Adsorbed layer on the checkerboard lattice, with V₁, V₂, V₄, W₁ and W₂

The infinite checkerboard lattice consists of the integer points (x, y) with x + y odd, with metric R² = x² + y². Only symmetries that also keep the grid of points with x and y both even count. Each site has an occupation n = 0 or 1, and H = Σ V nᵢnⱼ + Σ W nᵢnⱼnₖ, counting each pair once, with couplings labelled by symmetry class. The particles model adatoms on the bridge sites of an fcc(100) face, ignoring any lower symmetry of the substrate. W₁ acts on every image of the right triangle (−1,0), (1,0), (0,1) (2 per site). W₂ acts on every image of the right triangle (1,0), (0,1), (2,1) (2 per site).

class | R² | example | pairs per site
1 | 2 | (1,0) to (0,1) | 2
2 | 4 | (−1,0) to (1,0) | 1
4 | 10 | (3,0) to (0,1) | 4

Bound the least energy per site E₀ at each coverage θ from 0 to 1, for (V₁, V₂, V₄, W₁, W₂) = (6, 1, 1, −2, −2), (5, 1, −1, −1, 2), (10, 2, 2, 2, 3), (3, 2, −1, 1, −1) and (6, 3, −1, 1, −2).

With spatial averages θ = ⟨n⟩, P = ⟨nᵢnⱼ⟩ and T = ⟨nᵢnⱼnₖ⟩, the energy per site is E = 2V₁P₁ + V₂P₂ + 4V₄P₄ + 2W₁T₁ + 2W₂T₂. An inequality that holds in every state of a small cluster can be averaged over all the cluster's symmetry images. That makes it a linear constraint on these moments in any configuration, periodic or not. Below, a, b, c, … are the values on a cluster's sites, in order, and brackets give the classes of their pairs. Coexisting domains of two structures attain the chord between their points (θ, E). Kanamori's method proves a chord to be E₀ by writing E minus the chord as a sum of nonnegative terms.

For (6, 1, 1, −2, −2), E = 12P₁ + P₂ + 4P₄ − 4T₁ − 4T₂. A search of periodic cells suggests these structures, with moments (θ, P₁, P₂, P₄, T₁, T₂):
I: the empty lattice; (0, 0, 0, 0, 0, 0); E = 0
II: particles only at (1,0), with periods (2,2), (2,−2) (4-site √2×√2 cell); (1/4, 0, 0, 0, 0, 0); E = 0
III: particles only where x ≡ 0 mod 2 (2-site cell); (1/2, 0, 1/2, 0, 0, 0); E = 1/2
IV: the full lattice; (1, 1, 1, 1, 1, 1); E = 9

On the right triangle a (−1,0), b (1,0), c (0,1) [ac, bc in class 1; abc in T₁], ⟨ac(1−b) + bc(1−a)⟩ = 2P₁ − 2T₁, so L₁ = P₁ − T₁ ≥ 0.
On the right triangle a (1,0), b (0,1), c (2,1) [ab, ac in class 1; abc in T₂], ⟨ab(1−c) + ac(1−b)⟩ = 2P₁ − 2T₂, so L₂ = P₁ − T₂ ≥ 0.
Chord I–II is exact, as E = 4L₁ + 4L₂ + 4P₁ + P₂ + 4P₄ ≥ 0.
On a (0,−1), b (1,0), c (3,0), d (0,1) [ab, bd in class 1; ad, bc in 2; ac, cd in 4], the integer N = a+b+c+d has ⟨N⟩ = 4θ and ⟨N²⟩ = 4θ + 4P₁ + 4P₂ + 4P₄, so (N−1)(N−2) ≥ 0 gives L₃ = 1 − 4θ + 2P₁ + 2P₂ + 2P₄ ≥ 0.
Chord II–III is exact, as E − (2θ − 1/2) = 4L₁ + 4L₂ + (1/2)L₃ + 3P₁ + 3P₄ ≥ 0.
On (3,0), (0,1) [in class 4], L₄ = ⟨(1−a)(1−b)⟩ = 1 − 2θ + P₄ ≥ 0.
On (1,0), (0,1) [in class 1], L₅ = ⟨(1−a)(1−b)⟩ = 1 − 2θ + P₁ ≥ 0.
On (−1,0), (1,0), (0,1) [ac, bc in 1; ab in 2; abc in T₁], L₆ = ⟨(1−a)(1−b)(1−c)⟩ = 1 − 3θ + 2P₁ + P₂ − T₁ ≥ 0.
Chord III–IV is exact, as E − (17θ − 8) = 3L₁ + 4L₂ + 4L₄ + 3L₅ + L₆ ≥ 0.

So at chemical potential μ the ground state has θ = 1/4 for 0 < μ < 2 and θ = 1/2 for 2 < μ < 17. A linear program at fixed θ also bounds E₀, starting from the range that the one-site moment leaves each term alone (Fréchet's inequalities). The table gives its bound at the θ of II and III as larger clusters are admitted, and the worst gap there, relative to the 11/4 by which III beats a random arrangement with the same θ, which has E = 13/4.

θ | 1/4 | 1/2 | gap
each term alone (Fréchet) | −2 | −4 | 164%
plus L on ≤ 3 sites | 0 | 1/2 | 0
plus L on ≤ 4 sites | 0 | 1/2 | 0

For (5, 1, −1, −1, 2), E = 10P₁ + P₂ − 4P₄ − 2T₁ + 4T₂. The candidates are:
I: θ = 0, E = 0
V: particles only where 3x + y ≡ 1 mod 8 (8-site cell); (1/4, 0, 0, 1/8, 0, 0); E = −1/2
VI: particles only where y ≡ 0 mod 3 (6-site cell); (1/3, 0, 1/6, 1/6, 0, 0); E = −1/2
VII: particles only where 3x + y ≡ 1, 3 mod 8 (8-site cell); (1/2, 1/8, 1/4, 3/8, 0, 0); E = 0
VIII: vacancies only where y ≡ 0 mod 3 (6-site cell); (2/3, 1/3, 1/2, 1/2, 1/6, 1/6); E = 13/6
IX: vacancies only at (0,−1), (3,0), (0,1), (1,4), with periods (4,4), (4,−4) (16-site 2√2×2√2 cell); (3/4, 1/2, 5/8, 5/8, 3/8, 1/4); E = 27/8
IV: θ = 1, E = 9

On the sites of L₃, N = a+b−c+d has ⟨N⟩ = 2θ and ⟨N²⟩ = 4θ + 4P₁ − 4P₄, so N(N−1) ≥ 0 gives L₇ = θ + 2P₁ − 2P₄ ≥ 0.
Chord I–V is exact, as E + 2θ = 2L₁ + 2L₇ + 4P₁ + P₂ + 4T₂ ≥ 0.
On the square a (0,−1), b (−1,0), c (1,0), d (0,1), add these lines, whose means follow the arrows:
  −4(a + b + c + d) → −16θ
  4(ab + ac + bd + cd) → 16P₁
  4(ad + bc) → 8P₂
  −3(abc + abd + acd + bcd) → −12T₁
Over 2⁴ states the least sum is −4, so L₈ = 1 − 4θ + 4P₁ + 2P₂ − 3T₁ ≥ 0.
Chord V–VI is exact, as E + 1/2 = (1/2)L₁ + 2L₇ + (1/2)L₈ + (7/2)P₁ + 4T₂ ≥ 0.
On (1,0), (3,0), (0,1) [ac in 1; ab in 2; bc in 4], (a−b+c)(a−b+c−1) ≥ 0 gives L₉ = θ + P₁ − P₂ − P₄ ≥ 0.
Chord VI–VII is exact, as E − (3θ − 3/2) = L₇ + (3/2)L₈ + 2L₉ + (5/2)T₁ + 4T₂ ≥ 0.
On the sites of L₃, N = a+b−c+d has ⟨N⟩ = 2θ and ⟨N²⟩ = 4θ + 4P₁ − 4P₄, so (N−1)(N−2) ≥ 0 gives L₁₀ = 1 − θ + 2P₁ − 2P₄ ≥ 0.
On the square a (0,−1), b (−1,0), c (1,0), d (0,1) [ab, ac, bd, cd in 1; ad, bc in 2], N = a+b+c+d has ⟨N⟩ = 4θ and ⟨N²⟩ = 4θ + 8P₁ + 4P₂, so (N−2)(N−3) ≥ 0 gives L₁₁ = 3 − 8θ + 4P₁ + 2P₂ ≥ 0.
On the square a (1,0), b (0,1), c (2,1), d (1,2), add:
  −(a + b + c + d) → −4θ
  abc + abd + acd + bcd → 4T₂
Over 2⁴ states the least sum is −2, so L₁₂ = 1 − 2θ + 2T₂ ≥ 0.
Chord VII–VIII is exact, as E − (13θ − 13/2) = 2L₆ + 2L₉ + L₁₀ + (1/2)L₁₁ + 2L₁₂ ≥ 0.
Chord VIII–IX is exact, as E − ((29/2)θ − 15/2) = 2L₅ + 2L₆ + L₉ + (3/2)L₁₀ + 2L₁₂ ≥ 0.
On the sites of L₂, L₁₃ = ⟨a(1−b)(1−c)⟩ = θ − 2P₁ + T₂ ≥ 0.
Chord IX–IV is exact, as E − ((45/2)θ − 27/2) = 10L₅ + 2L₆ + L₉ + (3/2)L₁₀ + 4L₁₃ ≥ 0.
So θ = 1/4 for −2 < μ < 0, θ = 1/3 for 0 < μ < 3, θ = 1/2 for 3 < μ < 13, θ = 2/3 for 13 < μ < 29/2 and θ = 3/4 for 29/2 < μ < 45/2. At θ = 1/2 the linear program's bound, with Fréchet's inequalities always kept, drops from 0 to −1/2 without L₉. No other single L matters there.

For (10, 2, 2, 2, 3), E = 20P₁ + 2P₂ + 8P₄ + 4T₁ + 6T₂. The candidates are:
I: θ = 0, E = 0
II: θ = 1/4, E = 0
III: θ = 1/2, E = 1
X: vacancies only at (0,1), with periods (2,2), (2,−2) (4-site √2×√2 cell); (3/4, 1/2, 1/2, 1/2, 1/4, 1/4); E = 35/2
IV: θ = 1, E = 40

Chord I–II is exact, as E = 20P₁ + 2P₂ + 8P₄ + 4T₁ + 6T₂ ≥ 0.
Chord II–III is exact, as E − (4θ − 1) = L₃ + 18P₁ + 6P₄ + 4T₁ + 6T₂ ≥ 0.
On the sites of L₆, ⟨a(1−b)(1−c) + b(1−a)(1−c)⟩ = 2θ − 2P₁ − 2P₂ + 2T₁, so L₁₄ = θ − P₁ − P₂ + T₁ ≥ 0.
Chord III–X is exact, as E − (66θ − 32) = 8L₄ + 12L₅ + 3L₁₁ + 3L₁₂ + 4L₁₄ ≥ 0.
On (−1,0), (1,0) [in class 2], L₁₅ = ⟨(1−a)(1−b)⟩ = 1 − 2θ + P₂ ≥ 0.
Chord X–IV is exact, as E − (90θ − 50) = 8L₄ + 36L₅ + 6L₁₃ + 4L₁₄ + 6L₁₅ ≥ 0.
So θ = 1/4 for 0 < μ < 4, θ = 1/2 for 4 < μ < 66 and θ = 3/4 for 66 < μ < 90.

For (3, 2, −1, 1, −1), E = 6P₁ + 2P₂ − 4P₄ + 2T₁ − 2T₂. The candidates are:
I: θ = 0, E = 0
V: θ = 1/4, E = −1/2
VII: θ = 1/2, E = −1/4
XI: vacancies only at (3,0), (−2,1), (0,1), (3,2), with periods (4,4), (4,−4) (16-site 2√2×2√2 cell); (3/4, 1/2, 1/2, 5/8, 1/4, 3/8); E = 5/4
IV: θ = 1, E = 4

Chord I–V is exact, as E + 2θ = 2L₂ + 2L₇ + 2P₂ + 2T₁ ≥ 0.
On (0,−1), (3,0), (0,1) [ac in 2; ab, bc in 4], (a−b+c)(a−b+c−1) ≥ 0 gives L₁₆ = θ + P₂ − 2P₄ ≥ 0.
On a (0,−1), b (2,−1), c (−1,0), d (1,0), e (0,1), f (2,1), add:
  c → θ
  bd + df → 2P₁
  bf − cd → 0, in class 2
  −(bc + cf) → −2P₄
  acd + cde − bdf → T₁
  −(abd + def) → −2T₂
Over 2⁶ states the least sum is 0, so L₁₇ = θ + 2P₁ − 2P₄ + T₁ − 2T₂ ≥ 0.
Chord V–VII is exact, as E − (θ − 3/4) = (1/2)L₇ + (3/4)L₈ + (1/2)L₁₆ + L₁₇ + (13/4)T₁ ≥ 0.
On the sites of L₈, add:
  a + b + c + d → 4θ
  −2(ab + ac + bd + cd) → −8P₁
  −2(ad + bc) → −4P₂
  3(abc + abd + acd + bcd) → 12T₁
Over 2⁴ states the least sum is 0, so L₁₈ = θ − 2P₁ − P₂ + 3T₁ ≥ 0.
Chord VII–XI is exact, as E − (6θ − 13/4) = (1/2)L₁₀ + (11/12)L₁₁ + (1/2)L₁₆ + L₁₇ + (1/3)L₁₈ ≥ 0.
Chord XI–IV is exact, as E − (11θ − 7) = 3L₅ + L₁₀ + L₁₄ + 3L₁₅ + L₁₇ ≥ 0.
So θ = 1/4 for −2 < μ < 1, θ = 1/2 for 1 < μ < 6 and θ = 3/4 for 6 < μ < 11. At θ = 1/2 the linear program's bound drops from −1/4 to −1/2 without L₁₆ and −1/2 without L₁₇. No other single L matters there.

For (6, 3, −1, 1, −2), E = 12P₁ + 3P₂ − 4P₄ + 2T₁ − 4T₂. The candidates are:
I: θ = 0, E = 0
V: θ = 1/4, E = −1/2
VI: θ = 1/3, E = −1/6
VII: θ = 1/2, E = 3/4
XII: vacancies only where y ≡ 1 mod 4 (4-site cell); (3/4, 1/2, 1/2, 1/2, 1/4, 1/2); E = 4
IV: θ = 1, E = 9

Chord I–V is exact, as E + 2θ = 4L₂ + 2L₁₆ + 8P₁ + P₂ + 2T₁ ≥ 0.
Chord V–VI is exact, as E − (4θ − 3/2) = 2L₂ + L₇ + (3/2)L₈ + L₁₇ + (11/2)T₁ ≥ 0.
On the parallelogram a (−1,0), b (1,0), c (0,1), d (2,1) [bd in 1; ab in 2; ad in 4; abc in T₁; bcd in T₂], L₁₉ = ⟨abc(1−d) + a(1−b)(1−d) + bd(1−a)(1−c)⟩ = θ + P₁ − P₂ − P₄ + T₁ − T₂ ≥ 0.
Chord VI–VII is exact, as E − ((11/2)θ − 2) = 2L₈ + (3/2)L₁₇ + L₁₉ + (11/2)T₁ ≥ 0.
Chord VII–XII is exact, as E − (13θ − 23/4) = (1/2)L₆ + (7/4)L₁₁ + (3/2)L₁₇ + L₁₉ ≥ 0.
Chord XII–IV is exact, as E − (20θ − 11) = 8L₅ + 3L₁₅ + 2L₁₇ ≥ 0.
So θ = 1/4 for −2 < μ < 4, θ = 1/3 for 4 < μ < 11/2, θ = 1/2 for 11/2 < μ < 13 and θ = 3/4 for 13 < μ < 20. At θ = 1/2 the linear program's bound drops from 3/4 to 1/2 without L₁₇ and 2/3 without L₁₉. No other single L matters there.

The searches whose results were kept took 1 s.